Boundary terms in a cluster bound for the extended Hubbard model on the chain of edge-sharing hexagons at n = 1/2

Spin-½ electrons move on an infinite one-dimensional lattice with sites A, B, C and D in each cell. Each cell's bonds, with the far end's cell offset in brackets, are of two types:
  α (legs): A–B, C–D, B–A(1), D–C(1)
  β (rungs): A–C
Coordination numbers are 3 for A and C, and 2 for B and D.

  H = Σ_bonds [−t T_ij + V n_i n_j] + Σ_sites U d_i,

with T_ij = Σ_σ (c†_iσ c_jσ + h.c.), n_i = n_i↑ + n_i↓ and d_i = n_i↑ n_i↓. Here t = 1, V = 1.5 and U = 2. There are n = 1/2 electrons per site, or 2 per cell, and e is the ground-state energy per site.

Take the cluster A0 B0 D0 A1 B1 C1, with sites numbered 1 to 6 in that order. Sites are named by position, so B1 is site B of cell 1. Which equalities between the means of equivalent operators raise its lower bound on e most, once the weights of H's own terms are optimized?

Bounds are rounded outwards (lower ones down, upper ones up). Gaps and percentages come from the printed numbers.

Averaging a ground state over the lattice's symmetries keeps its energy and gives equivalent terms equal means. The equivalent sites are A ~ C and B ~ D. So if a cluster operator h has the same total coefficient, for each type of term, as one cell of H − μ Σ n_i, then 4e − 2μ = ⟨h⟩, which is at least the lowest level λ of h over all sectors of particle number and Sᶻ. Each bound has its own best μ, and a cluster's means refer to a mixture of the lowest states of h with the right density. The cluster has the bonds α 12 24 36 45, β 46. Equal weights give
  h = −(T_12 + T_24 + T_36 + T_45 + T_46) + (4/3)(d_1 + d_2 + d_3 + d_4 + d_5 + d_6) + 1.5(n_1 n_2 + n_2 n_4 + n_3 n_6 + n_4 n_5 + n_4 n_6) − μ[(2/3)(n_1 + n_2 + n_3 + n_4 + n_5 + n_6)],
and e ≥ −0.8501 at μ ≈ 0.00. The largest sector has 400 states. Some of the means that should agree are (uncertified)
  d_1 0.010, d_4 0.064, d_6 0.048;
  d_2 0.048, d_3 0.010, d_5 0.008;
  T_12 0.980, T_24 0.779, T_36 0.980, T_45 0.879;
  n_1 n_2 0.061, n_2 n_4 0.159, n_3 n_6 0.061, n_4 n_5 0.059;
  n_1 0.527, n_4 0.529, n_6 0.511;
  n_2 0.511, n_3 0.527, n_5 0.395.
The optimized weights, at μ = 0.26, round to
  h = −1.01 T_12 − 1.79 T_24 − 0.61 T_36 − 0.59 T_45 − T_46 − 0.16 d_1 + 3.91 d_4 + 0.25 d_6 + 3.2 d_2 + 0.8 d_5 + 0.84 n_1 n_2 + 2.81 n_2 n_4 + 0.13 n_3 n_6 + 2.22 n_4 n_5 + 1.5 n_4 n_6 + 0.21 n_1 − 0.89 n_4 + 0.16 n_6 + 0.11 n_2 + 0.4 n_3 − 1.03 n_5.
With 0, 1, 2, … electrons the lowest levels are about 0.00, −2.74, −3.582, −3.580, −3.575, −3.577, −3.48, −2.35, −1.11, 1.41, 6.16, 19.20, 35.92. The proved minimum gives e ≥ [−3.5820 + 0.26 × 2]/4 = −0.7655. A separate certificate, not shown, has less rounded coefficients, and its own minimum over all particle numbers gives −0.7650.

Upper bounds come from trial states. Uncorrelated sites, filled at random so as to minimize just the on-site terms, have energy 0.46875. A Hartree–Fock state in a doubled cell (local spins up to 0.20, hardly any net spin) gives e ≤ −0.5542. Matrix-product states of bond dimension 16, 40 and 100 give e ≤ −0.5665, −0.5924 and −0.5993. A gap is the distance from a lower bound to −0.5993, relative to the energy 0.46875 + 0.5993 ≈ 1.0681 gained over the uncorrelated sites.

If operators F and G are equivalent in the lattice, a multiple of F − G may be added to h, and the best one forces ⟨F⟩ = ⟨G⟩. We write S_i for the spin at i, X_ij = Σ_σ (c†_iσ c_jσ + h.c.) n_i,−σ, Y_ij = Σ_σ (c†_iσ c_jσ + h.c.)(n_i,−σ − n_j,−σ)² and S_ij = ½ c†_i σ c_j + h.c. (σ being the Pauli matrices). For the five types of operator whose means disagree most, among simple ones on up to three orbitals, imposing just the most violated relation gives
  T_56 − T_13, with mean 0.946: e ≥ −0.7363;
  n_1 T_34 − n_4 T_13, with mean 0.462: e ≥ −0.7457;
  n_3 T_26 − n_2 T_13, with mean 0.360: e ≥ −0.7384;
  n_1 T_26 − n_6 T_13, with mean 0.345: e ≥ −0.7467;
  Y_56 − Y_13, with mean 0.296: e ≥ −0.7489.
Each step below makes such trials and keeps the best, reoptimizing all coefficients. An arrow is a translation, and ~ another symmetry.
step | F | G | their sites | ⟨F⟩, ⟨G⟩ before | both after | lower bound | its rise as a share of the starting gap
1 | T_56 | T_13 | B1 C1 ~ A0 D0 | 0.639, −0.307 | 0.333 | −0.7363 | 17%
2 | T_26 | T_34 | B0 C1 ~ D0 A1 | 0.503, 0.247 | 0.366 | −0.7301 | 3.7%
3 | S_5·S_26 | S_2·S_56 | B1 B0 C1 ~ B0 B1 C1 | −0.031, −0.102 | −0.069 | −0.7272 | 1.8%
4 | n_6 T_12 | n_1 T_36 | C1 A0 B0 ~ A0 D0 C1 | 0.425, 0.343 | 0.419 | −0.7260 | 0.7%
5 | X_41 | X_14 | A1 A0 ~ A0 A1 | 0.201, 0.161 | 0.186 | −0.7245 | 0.9%
6 | S_1·S_34 | S_4·S_13 | A0 D0 A1 ~ A1 A0 D0 | −0.042, −0.073 | −0.061 | −0.7232 | 0.8%
7 | Y_24 | Y_36 | B0 A1 ~ D0 C1 | 0.341, 0.306 | 0.340 | −0.7226 | 0.4%
8 | S_5·S_34 | S_3·S_56 | B1 D0 A1 ~ D0 B1 C1 | −0.012, −0.036 | −0.018 | −0.7221 | 0.3%
9 | S_6·S_34 | S_4·S_56 | C1 D0 A1 ~ A1 B1 C1 | −0.080, −0.103 | −0.095 | −0.7209 | 0.7%

Optimizing the weights of H's terms imposes 14 relations and gives −0.7650. Whole families, with P_ij = c†_i↑ c†_i↓ c_j↓ c_j↑ + h.c. and R_kij = c†_k↑ c†_k↓ (c_i↓ c_j↑ + c_j↓ c_i↑) + h.c., add to that:
family | more relations | lower bound | share of that gap closed
+ S_k·S_ij | 22 | −0.7278 | 22%
+ n_k T_ij | 22 | −0.7293 | 22%
+ T_ij | 3 | −0.7294 | 21%
+ R_kij | 22 | −0.7344 | 18%
+ X_ij | 18 | −0.7344 | 18%
+ Y_ij | 6 | −0.7442 | 13%
+ d_k T_ij | 22 | −0.7480 | 10%
+ n_k S_i·S_j | 22 | −0.7571 | 4.8%
+ S_i·S_j | 6 | −0.7575 | 4.5%
+ P_ij | 6 | −0.7611 | 2.4%
+ n_i d_j | 18 | −0.7626 | 1.4%
+ d_k S_i·S_j | 22 | −0.7639 | 0.7%
+ n_k n_i n_j | 6 | −0.7645 | 0.3%
+ n_i n_j | 3 | −0.7645 | 0.3%
+ d_i d_j | 6 | −0.7646 | 0.2%
+ the families on up to two orbitals together | 66 | −0.7208 | 27%
The first eight families' largest mismatches at the optimized weights are S_1·S_34 0.046 against S_4·S_13 −0.086; n_1 T_34 0.251 against n_4 T_13 −0.211; T_56 0.639 against T_13 −0.307; R_623 0.107 against R_123 −0.054; X_65 0.176 against X_13 −0.047; Y_56 0.268 against Y_13 −0.028; d_1 T_34 0.029 against d_4 T_13 −0.036; n_5 S_2·S_6 0.014 against n_2 S_5·S_6 −0.023.
The last row took 3 s from a warm start, and the nine chosen relations reach 99.8% of its gain over their starting point.

The gap 0.1215 of the best bound splits among the terms of H by the difference of their uncertified means:
term | coefficient per site | mean in the bound | in the best trial state | part of the gap
d_i on A and C | 1 | 0.0472 | 0.0469 | −0.0003
d_i on B and D | 1 | 0.0347 | 0.0335 | −0.001
T_ij on α bonds | −1 | 0.8874 | 0.7905 | 0.097
n_i n_j on α bonds | 1.5 | 0.1176 | 0.1247 | 0.011
T_ij on β bonds | −0.25 | 0.5853 | 0.4938 | 0.023
n_i n_j on β bonds | 0.375 | 0.1461 | 0.1257 | −0.008

Result: −0.7208 ≤ e ≤ −0.5993, a gap of 11%. The lower bound comes from adding the families on up to two orbitals together, by a separate certificate that is not shown. The best mean-field energy found, −0.5542, is too high by 0.0451 to 0.1666.